Weighted Anderson clusters for a spin-(1, 3/2, 1, ½) Heisenberg branched chain with four sites and two pendant spins per cell

Each cell n ∈ ℤ has spins aₙ, bₙ, cₙ and dₙ of lengths 1, 3/2, 1 and ½ (ħ = 1), and

H = Σₙ [aₙ·bₙ + bₙ·cₙ − 0.5 (bₙ·dₙ + dₙ·bₙ₊₁)].

Bound the ground-state energy per cell, e, by sharing each coupling among its copies in a finite cluster, equally and then optimally.

Gaps and percentage ranges come from the printed, rounded bounds, and the ranges are rounded outwards (lower ends down, upper ends up).

If the translates of K add up to H, then e is at least K's lowest level. All bounds are verified and rounded outwards. On the consecutive sites d₁, a₂, b₂, c₂, d₂ (written d₁…d₂), equal shares give

K = a₂·b₂ + b₂·c₂ − (1/2) (b₂·d₂ + d₁·b₂).

The sectors of K begin at −(31 + √97)/8 ≈ −5.1061 for total spin ½ (7 multiplets), −4.626 for 3/2 (10), −3.315 for 5/2 (8), −1.029 for 7/2 (4) and 2.25 for 9/2 (1). So e ≥ −5.107.

On b₁…d₂, equal shares give

K = a₂·b₂ + (1/2) (b₁·c₁ + b₂·c₂) − (1/4) (b₁·d₁ + b₂·d₂) − (1/2) d₁·b₂.

The lowest sectors of K begin at −5.083 for total spin 0 (25 multiplets), −5.222 for 1 (64), −4.928 for 2 (77) and −4.199 for 3 (65). So e ≥ −5.222.

The lowest multiplet has ⟨b₁·c₁⟩ = −2.47 and ⟨b₂·c₂⟩ = −2.06; ⟨b₁·d₁⟩ = 0.53 and ⟨b₂·d₂⟩ = 0.61. To first order, moving part of a positive coupling to a copy with a higher mean, or of a negative coupling to a copy with a lower mean, raises the level. Optimizing and rounding gives

K = a₂·b₂ + b₂·c₂ − 0.25 b₁·d₁ − 0.25 b₂·d₂ − 0.5 d₁·b₂.

The lowest sectors of K begin at −4.944 for total spin 0, −5.0874 for 1, −5.0874 for 2 and −5.0874 for 3. So e ≥ −5.088. These shares leave c₁ out altogether. This cluster's −5.087 in the table below uses the shares before rounding.

Matrix-product states of bond dimension χ give e ≤ −4.724 (χ = 2), −4.966 (χ = 4), −5.029 (χ = 8), −5.036 (χ = 16) and −5.037 (χ = 32 to 48). For 9 of the 16 clusters tried, picked by their results, the table has the lower bound with equal shares, that level's total spin, and the bound with optimized shares. A gap is the distance to −5.037 as a fraction of |e| ≈ 5.037.

cluster | spins | states | equal shares | total spin | gap | optimized | gap | time
d₁…d₂ | 5 | 144 | −5.107 | ½ | 1.4% | −5.107 | 1.4% | 0.02 s
c₁…d₂ | 6 | 432 | −5.107 | degenerate | 1.4% | −5.107 | 1.4% | 0.01 s
d₁…a₃ | 6 | 432 | −5.107 | degenerate | 1.4% | −5.107 | 1.4% | 0.01 s
a₁…b₂ | 6 | 864 | −5.255 | ½ | 4.3% | −5.138 | 2.0% | 0.04 s
b₁…c₂ | 6 | 864 | −5.255 | ½ | 4.3% | −5.138 | 2.0% | 0.04 s
b₁…d₂ | 7 | 1728 | −5.222 | 1 | 3.7% | −5.087 | 0.99% | 0.07 s
a₁…c₂ | 7 | 2592 | −5.087 | ½ | 0.99% | −5.087 | 0.99% | 0.03 s
a₁…d₂ | 8 | 5184 | −5.104 | 0 | 1.3% | −5.087 | 0.99% | 0.1 s
d₁…d₃ | 9 | 10368 | −5.080 | ½ | 0.85% | −5.064 | 0.54% | 0.2 s

So −5.064 ≤ e ≤ −5.037. The lower bound comes from the row d₁…d₃, whose shares are listed below. The cluster a₁…b₂, which cuts d₀·b₁ on the left and b₂·c₂, b₂·d₂ on the right, leaves an optimized gap of 0.101, which is 1.4 times the 0.070 of c₁…d₂, which cuts b₁·c₁, b₁·d₁ on the left and d₂·b₃ on the right. On b₁…d₂ optimizing gains 0.135. With the rest kept equal, reweighting bₙ·cₙ alone recovers 99.5% of the unrounded gain; bₙ·dₙ alone, 2% (separate gains need not add up).

On d₁…d₃, the rounded shares below, listed from left to right, prove e ≥ −5.064. At the optimum, some state of the lowest level gives all copies of a term one mean. The means are uncertified.

term | copies' means at equal shares | new shares | common mean at the optimum | trial state
aₙ·bₙ | −2.22, −2.22 | 0.5, 0.5 | −2.222 | −2.222
bₙ·cₙ | −2.22, −2.22 | 0.5, 0.5 | −2.222 | −2.222
bₙ·dₙ | 0.57, 0.70 | −0.38, −0.12 | 0.620 | 0.593
dₙ·bₙ₊₁ | 0.70, 0.57 | −0.12, −0.38 | 0.620 | 0.593

The classical energy is −3.75, so fluctuations deepen it by 34.3 to 35.1%. Linear spin-wave theory gives −4.9123, above [−5.064, −5.037].

With coupling J on bₙ·dₙ and dₙ·bₙ₊₁, the cluster b₁…d₂ has these rounded best shares. The upper bounds use χ ≤ 16.

J | equal-share bound | shares of bₙ·cₙ | bₙ·dₙ | e ≥ | e ≤
−0.25 | −4.928 | 0, 1 | 0, −0.25 | −4.783 | −4.750
−0.75 | −5.538 | 0, 1 | −0.25, −0.5 | −5.415 | −5.339
−1 | −5.866 | 0, 1 | −0.5, −0.5 | −5.745 | −5.654
−1.5 | −6.546 | 0, 1 | −0.875, −0.625 | −6.431 | −6.308